Building the Kantorovich potential of four electrons on 10 sites of a triangular lattice

A finite lattice model has four electrons, at most one per site. Along two unit vectors at 60°, the sites are A (3,0), B (1,1), C (2,1), D (3,1), E (1,2), F (0,3), G (1,3), H (1,4), J (1,5), K (1,6):

     A
  B C D
   E
  F G
     H
      J
       K

The Coulomb pair energy 36/r is rounded to w = 36, 21, 18, 14, 12, 10, 10, 9, 8, 8, 7, 7 at squared distances r² = 1, 3, 4, 7, 9, 12, 13, 16, 19, 21, 25, 28. The mean occupations are ρ = A 0.2, B 0.4, C 0.4, D 0.2, E 0.6, F 0.4, G 0.6, H 0.6, J 0.4, K 0.2. A plan is a mixture of configurations (lists of occupied sites) with these means, and V is the least mean repulsion of any plan. No quantum state with these occupations has less.

The pair energies are
   B  C  D  E  F  G  H  J  K
A 21 36 36 18 12 14 10  8  7
B    36 18 36 21 18 12  9  7
C       36 36 18 21 14 10  8
D          21 14 18 14 10  8
E             36 36 18 12  9
F                36 21 14 10
G                   36 18 12
H                      36 18
J                         36

Given any potential u on the sites, call a configuration's repulsion minus its sum of u its net energy. If c is the lowest of the 210 net energies, averaging gives V ≥ c + Σ u_i ρ_i. Start from the Fermi–Amaldi potential, 3/4 of Σ_{j≠i} w_ij ρ_j, rounded: u = A 48, B 56, C 63, D 54, E 68, F 63, G 67, H 56, J 48, K 38. The lowest is BDFJ, with c = 86 − 56 − 54 − 63 − 48 = −135, so V ≥ −135 + 234.6 = 99.6.

If every lowest configuration has at most k electrons in a set S, but ρ(S) > k, raising u on S by δ gains δ(ρ(S) − k), until a fuller configuration ties. Each step scans many sets for an S with a large gain. It lists the configurations that are lowest, then one that ties with them soonest and its present net energy.
1. S = BCE has ρ = 1.4 but gets 1 from BDFJ. BCFJ has 2 there, at 108 − 56 − 63 − 63 − 48 = −122, so δ = 13. Now u = (48, 69, 76, 54, 81, 63, 67, 56, 48, 38), c = −148, V ≥ 104.8.
2. S = EFG has ρ = 1.6 but gets 1 from BCFJ, BCGJ, BCGK, BDFJ, CEHK. CEFJ has 2 there, at 126 − 76 − 81 − 63 − 48 = −142, so δ = 6. Now u = (48, 69, 76, 54, 87, 69, 73, 56, 48, 38), c = −154, V ≥ 108.4.
3. S = GH has ρ = 1.2 but gets at most 1 from BCFJ, BCGJ, BCGK, BDFJ, CEFJ, CEHK. BCGH has 2 there, at 137 − 69 − 76 − 73 − 56 = −137, so δ = 17. Now u = (48, 69, 76, 54, 87, 69, 90, 73, 48, 38), c = −171, V ≥ 111.8.
4. S = EFGHJ has ρ = 2.6 but gets at most 2 from BCGH, BCGJ, BCGK, CEHK. CEGJ has 3 there, at 133 − 76 − 87 − 90 − 48 = −168, so δ = 3. Now u = (48, 69, 76, 54, 90, 72, 93, 76, 51, 38), c = −177, V ≥ 113.6.
5. S = BEF has ρ = 1.4 but gets 1 from BCGH, BCGJ, CEGJ, CEHK. BEGJ has 2 there, at 129 − 69 − 90 − 93 − 51 = −174, so δ = 3. Now u = (48, 72, 76, 54, 93, 75, 93, 76, 51, 38), c = −180, V ≥ 114.8.
6. S = F has ρ = 0.4 but gets none from BCGH, BCGJ, BEGJ, CEGJ, CEHK. CFGJ has 1 there, at 117 − 76 − 75 − 93 − 51 = −178, so δ = 2. Now u = (48, 72, 76, 54, 93, 77, 93, 76, 51, 38), c = −180, V ≥ 115.6.
7. S = AD has ρ = 0.4 but gets none from BCGH, BCGJ, BEGJ, CEGJ, CEHK, CFGJ. AEFH has 1 there, at 115 − 48 − 93 − 77 − 76 = −179, so δ = 1. Now u = (49, 72, 76, 55, 93, 77, 93, 76, 51, 38), c = −180, V ≥ 116.

The lowest configurations can now be mixed into ρ, and such a plan attains the bound:
probability | configuration | repulsion | sum of u
0.2 | AEFH | 18 + 12 + 10 + 36 + 18 + 21 = 115 | 295
0.2 | BDGH | 18 + 18 + 12 + 18 + 14 + 36 = 116 | 296
0.2 | BEGJ | 36 + 18 + 9 + 36 + 12 + 18 = 129 | 309
0.2 | CEHK | 36 + 14 + 8 + 18 + 9 + 18 = 103 | 283
0.2 | CFGJ | 18 + 21 + 10 + 36 + 14 + 18 = 117 | 297
Hence V = 0.2·115 + 0.2·116 + 0.2·129 + 0.2·103 + 0.2·117 = 116, which is 40.12 below the mean field, Σ_{i<j} w_ij ρ_i ρ_j = 156.12. Relative to that 40.12, the gap was 41% initially, 19% after step 2, 6.0% after step 4 and 1.0% after step 6.